A sum of squares for six Majorana fermions with eight couplings

The γᵢ are Hermitian, with γᵢγⱼ + γⱼγᵢ = 2δᵢⱼ, and act on 8 states, of both fermion parities. A string is a Hermitian product such as iγ₁γ₂, and squares to 1. Enclose the lowest eigenvalue E₀ of
  (a) H = 4iγ₁γ₃ − iγ₂γ₃ + 2iγ₃γ₆ − 3iγ₅γ₆ + 4γ₁γ₂γ₃γ₅ − γ₁γ₂γ₃γ₆ + 4γ₁γ₃γ₄γ₅ − 2γ₂γ₄γ₅γ₆
  (b) H = −iγ₁γ₃ − 2iγ₂γ₃ + 2iγ₃γ₆ − iγ₅γ₆ + γ₁γ₂γ₃γ₅ + 2γ₁γ₂γ₃γ₆ − 2γ₁γ₃γ₄γ₅ − 2γ₂γ₄γ₅γ₆

Bounds are rounded outwards (lower ones down, upper ones up). Unless stated otherwise, percentages come from the rounded numbers as printed.

(a) Giving each term its own lowest eigenvalue, E₀ ≥ −21. The aim is to write the energy as a constant plus squares A†A, whose means cannot be negative. Take
  A₁ = 5γ₁γ₂γ₃γ₅ + iγ₁γ₅ + 4iγ₂γ₅ − iγ₁γ₂γ₅γ₆ + γ₁γ₃γ₄γ₆
    A₁†A₁ = 44 − 10iγ₂γ₃ + 40iγ₁γ₃ + 10iγ₃γ₆ − 10γ₂γ₄γ₅γ₆ + 8iγ₁γ₂γ₃γ₄γ₅γ₆
  A₂ = 4 + 6γ₁γ₃γ₄γ₅ − γ₂γ₄γ₅γ₆ + 4γ₂γ₄ − 3iγ₁γ₃γ₄γ₆ + iγ₁γ₄γ₅γ₆
    A₂†A₂ = 79 + 48γ₁γ₃γ₄γ₅ − 8γ₂γ₄γ₅γ₆ − 12γ₁γ₂γ₃γ₆ + 48γ₁γ₂γ₃γ₅ − 36iγ₅γ₆ + 12iγ₃γ₆ + 2iγ₁γ₂
Let W = 6A₁†A₁ + 5A₂†A₂, and compare it with the energy term by term:
operator | coefficient in W | in 60H
iγ₁γ₃ | 6·40 = 240 | 240
iγ₂γ₃ | 6·(−10) = −60 | −60
iγ₃γ₆ | 6·10 + 5·12 = 120 | 120
iγ₅γ₆ | 5·(−36) = −180 | −180
γ₁γ₂γ₃γ₅ | 5·48 = 240 | 240
γ₁γ₂γ₃γ₆ | 5·(−12) = −60 | −60
γ₁γ₃γ₄γ₅ | 5·48 = 240 | 240
γ₂γ₄γ₅γ₆ | 6·(−10) + 5·(−8) = −100 | −120
iγ₁γ₂γ₃γ₄γ₅γ₆ | 6·8 = 48 | 0
iγ₁γ₂ | 5·2 = 10 | 0
1 | 6·44 + 5·79 = 659 | 0
So 60H = W − 659 − 20γ₂γ₄γ₅γ₆ − 48iγ₁γ₂γ₃γ₄γ₅γ₆ − 10iγ₁γ₂. As ⟨W⟩ ≥ 0 and no string's mean exceeds 1 in size, E₀ ≥ (−659 − 20 − 48 − 10)/60 = −737/60 ≥ −12.2834.

For an upper bound, start from the state with iγ₁γ₃ = −1, iγ₂γ₅ = iγ₄γ₆ = 1. With c = cos θ and s = sin θ, U = exp(iθG/2) has U†PU = cP + i·sPG if P anticommutes with G. Apply U in turn for
  G = iγ₂γ₄, c₁ = 4/5, s₁ = −3/5
  G = γ₁γ₂γ₃γ₆, c₂ = 4/5, s₂ = 3/5
  G = γ₁γ₂γ₅γ₆, c₃ = 40/41, s₃ = 9/41
Only products of the fixed strings have nonzero means in the starting state, so ⟨iγ₁γ₃⟩ = −c₃ = −40/41, ⟨iγ₂γ₃⟩ = c₁s₂s₃ = 108/1025, ⟨iγ₃γ₆⟩ = −c₁c₂s₃ = −144/1025, ⟨iγ₅γ₆⟩ = c₁s₂ = 12/25, ⟨γ₁γ₂γ₃γ₅⟩ = −c₁c₂c₃ = −128/205, ⟨γ₁γ₂γ₃γ₆⟩ = s₁c₃ = −24/41, ⟨γ₁γ₃γ₄γ₅⟩ = s₁ = −3/5, ⟨γ₂γ₄γ₅γ₆⟩ = c₃ = 40/41. This gives ⟨H⟩ = 4·(−40/41) − 108/1025 + 2·(−144/1025) − 3·(12/25) + 4·(−128/205) + 24/41 + 4·(−3/5) − 2·(40/41) ≤ −11.9921.

Hence −12.2834 ≤ E₀ ≤ −11.9921, a gap of 2.4% of the trial energy's depth below the spectrum's mean (at 0). Numerically (uncertified) E₀ ≈ −12.0654, so the lower bound has 75% of the slack. Of the unrounded lower bound's slack in the ground state, in shares rounded to add up, the squares in turn hold 10%, 5%, and the leftover terms 85%.

(b) Term by term, E₀ ≥ −13. Take
  A₁ = 2 − 8iγ₂γ₃ − 4iγ₃γ₆ + 2γ₁γ₂γ₃γ₅ + γ₂γ₄ + γ₃γ₅ + 2γ₁γ₆ + 11γ₂γ₆ + 4iγ₁γ₅ + 3iγ₂γ₅ + 3iγ₁γ₂γ₃γ₆ − iγ₁γ₄γ₅γ₆
    A₁†A₁ = 250 − 130iγ₂γ₃ + 160iγ₃γ₆ + 72γ₁γ₂γ₃γ₅ + 48iγ₁γ₅ − 4iγ₂γ₅ + 16iγ₃γ₄ − 78iγ₅γ₆ − 78iγ₁γ₃ − 10γ₁γ₃γ₅γ₆ − 30γ₂γ₃γ₅γ₆ − 12γ₁γ₃γ₄γ₅ + 8γ₂γ₃γ₄γ₅ − 10γ₁γ₂γ₄γ₆ + 2iγ₄γ₅
  A₂ = iγ₁γ₃ + 8iγ₂γ₃ − 3iγ₅γ₆ + 2γ₁γ₂γ₃γ₅ + (2 − 6i)γ₁γ₆ + iγ₄γ₅ − 5iγ₁γ₂γ₄γ₅ + iγ₁γ₃γ₄γ₆ + 6iγ₃γ₄γ₅γ₆
    A₂†A₂ = 181 + 8γ₁γ₃γ₅γ₆ + 4iγ₂γ₅ − 4iγ₃γ₆ − 148γ₁γ₃γ₄γ₅ − 6γ₂γ₃γ₄γ₅ + 30γ₂γ₃γ₅γ₆ − 44iγ₁γ₅ + 156γ₁γ₂γ₃γ₆ + 14γ₁γ₂γ₄γ₆ − 156γ₂γ₄γ₅γ₆ − 16iγ₃γ₄
Let W = A₁†A₁ + A₂†A₂:
operator | in W | in 80H
iγ₁γ₃ | −78 | −80
iγ₂γ₃ | −130 | −160
iγ₃γ₆ | 160 − 4 = 156 | 160
iγ₅γ₆ | −78 | −80
γ₁γ₂γ₃γ₅ | 72 | 80
γ₁γ₂γ₃γ₆ | 156 | 160
γ₁γ₃γ₄γ₅ | −12 − 148 = −160 | −160
γ₂γ₄γ₅γ₆ | −156 | −160
iγ₁γ₅ | 48 − 44 = 4 | 0
iγ₂γ₅ | −4 + 4 = 0 | 0
iγ₃γ₄ | 16 − 16 = 0 | 0
γ₁γ₃γ₅γ₆ | −10 + 8 = −2 | 0
γ₂γ₃γ₅γ₆ | −30 + 30 = 0 | 0
γ₂γ₃γ₄γ₅ | 8 − 6 = 2 | 0
γ₁γ₂γ₄γ₆ | −10 + 14 = 4 | 0
iγ₄γ₅ | 2 | 0
1 | 250 + 181 = 431 | 0
So 80H = W − 431 − 2iγ₁γ₃ − 30iγ₂γ₃ + 4iγ₃γ₆ − 2iγ₅γ₆ + 8γ₁γ₂γ₃γ₅ + 4γ₁γ₂γ₃γ₆ − 4γ₂γ₄γ₅γ₆ − 4iγ₁γ₅ + 2γ₁γ₃γ₅γ₆ − 2γ₂γ₃γ₄γ₅ − 4γ₁γ₂γ₄γ₆ − 2iγ₄γ₅. Thus E₀ ≥ (−431 − 2 − 30 − 4 − 2 − 8 − 4 − 4 − 4 − 2 − 2 − 4 − 2)/80 = −6.2375.

For an upper bound, start from the uniform mixture with iγ₂γ₃ = iγ₁γ₆ = 1. Apply U in turn for
  G = iγ₂γ₆, c₁ = 21/29, s₁ = 20/29
  G = iγ₁γ₂, c₂ = 15/17, s₂ = −8/17
  G = iγ₅γ₆, c₃ = 24/25, s₃ = −7/25
  G = γ₁γ₂γ₃γ₅, c₄ = 24/25, s₄ = −7/25
Then ⟨iγ₁γ₃⟩ = −c₁s₂ = 168/493, ⟨iγ₂γ₃⟩ = c₁c₂ = 315/493, ⟨iγ₃γ₆⟩ = −s₁c₃c₄ = −2304/3625, ⟨iγ₅γ₆⟩ = −c₃s₄ = 168/625, ⟨γ₁γ₂γ₃γ₅⟩ = s₃ = −7/25, ⟨γ₁γ₂γ₃γ₆⟩ = −c₃c₄ = −576/625, ⟨γ₁γ₃γ₄γ₅⟩ = ⟨γ₂γ₄γ₅γ₆⟩ = 0. This gives ⟨H⟩ = −168/493 − 2·(315/493) + 2·(−2304/3625) − 168/625 − 7/25 + 2·(−576/625) ≤ −5.2818.

Hence −6.2375 ≤ E₀ ≤ −5.2818, a gap of 18% of the trial energy's depth below the spectrum's mean (at 0). Numerically E₀ ≈ −5.7296, so the lower bound has 53% of the slack. The squares hold 6%, 13%, and the leftover terms 81%.